Nine quantum particles joined as a chain of nine: bounds from springs

Nine distinguishable particles of mass 1, except that numbers 2 and 8 have mass 4, move in the two-dimensional continuum at zero total momentum. They are bonded along 12, 23, 34, 45, 56, 67, 78, 89, and H = Σpᵢ²/2mᵢ + Σ_bonds v(r), with ħ = 1. Bound the ground-state energy E for v = −1/√r and v = r⁴.

Bounds are rounded outwards (lower ones down, upper ones up), and the constants in their formulas in the safe direction. Percentages come from the printed numbers.

If the kinetic energy is at least Σap², with each p conjugate to its bond, then E is at least the sum of the lowest levels e(a) of ap² + v. The naive split divides each particle's 1/2m equally among its bonds. Any springs kr²/2 on the bonds give a split that wastes nothing: if their ground state has ⟨r²⟩ = D on a bond, then a = kD²/2 and p = Σₗ⟨rₗ·r⟩pₗ/⟨r²⟩ (optimized Hall–Post). In the tables D, a and e are rounded down in turn, and sums count each bond of a row. For k = 1 the normal modes' z = ω² solve (z − 1)(4z³ − 18z² + 18z − 1)(4z⁴ − 30z³ + 72z² − 63z + 15) = 0, and are 0.05899, 0.3749, 1, 1.260, 1.388, 2.119, 3.053, 3.746, so Σω = ΣD ≈ 9.294.
bonds | naive a | D | a
12, 89 | 1/2 + 1/16 = 9/16 | 1.11065 | 0.61677
23, 78 | 1/16 + 1/4 = 5/16 | 1.00399 | 0.50399
34, 67 | 1/4 + 1/4 = 1/2 | 1.26137 | 0.79552
45, 56 | 1/4 + 1/4 = 1/2 | 1.27114 | 0.80789

For v = −1/√r, scaling gives e(a) ≥ −0.645655/a^(1/3). The best springs obey k ∝ 1/D^(5/4), solved by iteration (0.08 s) and rounded.
bond | naive e | e at k = 1 | tuned k | D | a | e
12 (×2) | −0.7822 | −0.7586 | 0.79 | 1.2488 | 0.6160 | −0.7589
23 (×2) | −0.9515 | −0.8114 | 1 | 1.0360 | 0.5366 | −0.7946
34 (×2) | −0.8135 | −0.6969 | 0.56 | 1.6488 | 0.7611 | −0.7072
45 (×2) | −0.8135 | −0.6933 | 0.52 | 1.7503 | 0.7965 | −0.6966
Summing over bonds gives E ≥ −6.7214 (naive), −5.9204 (k = 1) and −5.9146 (tuned k). Parabolas α + 0.14 kr²/2 that touch v lie above it, so envelope theory gives Σα + Σω ≤ −7.2132 + 7.7124 × √0.14, and E ≤ −4.3274. A Gaussian with variances sD has ⟨H⟩ ≤ 1.9281/s − 7.6026/s^(1/4), so E ≤ −5.6747 at s = 1.02. Write it as exp(−ρ²/4s). Any function of this hyperradius ρ sees at most −0.48203∇² − 14.901/√ρ in 16 dimensions, the operator that reproduces those terms, so E ≤ −5.7092. On a tree, a product of two-body ground states has no cross terms, so E ≤ 4 e(5/8) + 4 e(1) ≤ −5.6032, as e(1) ≤ −0.645654.
Thus −5.9146 ≤ E ≤ −5.7092. Relative to the best upper bound, the three splits fall short by 18%, 3.7% and 3.6%, and the envelope misses by 24%. Tuning the springs closes 3% of the gap left at k = 1.

For v = r⁴, scaling gives e(a) ≥ 2.34482 a^(2/3). The best springs obey k ∝ D, solved by iteration (0.08 s) and rounded.
bond | naive e | e at k = 1 | tuned k | D | a | e
12 (×2) | 1.597 | 1.69899 | 0.91 | 1.16448 | 0.61698 | 1.69937
23 (×2) | 1.079 | 1.48499 | 0.85 | 1.07808 | 0.49395 | 1.46520
34 (×2) | 1.477 | 2.01315 | 1 | 1.26938 | 0.80566 | 2.03022
45 (×2) | 1.477 | 2.03396 | 1 | 1.27258 | 0.80972 | 2.03703
Summing over bonds gives E ≥ 11.260 (naive), 14.46218 (k = 1) and 14.46364 (tuned k). Parabolas α + 2.96 kr²/2 that touch v lie below it, so envelope theory gives Σα + Σω ≥ −3.889 + 9.036 × √2.96, and E ≥ 11.657. A Gaussian with variances sD has ⟨H⟩ ≤ 2.2591/s + 91.986 s², so E ≤ 14.689 at s = 0.231. Functions of its hyperradius see at most −0.56478∇² + 0.31940 ρ⁴ in 16 dimensions, so E ≤ 14.635. On a tree, a product of two-body ground states has no cross terms, so E ≤ 4 e(5/8) + 4 e(1) ≤ 16.236, as e(1) ≤ 2.34483.
Thus 14.46364 ≤ E ≤ 14.635. Relative to the best upper bound, the three splits fall short by 23%, 1.2% and 1.2%, and the envelope misses by 20%. Tuning the springs closes under 1% of the gap left at k = 1.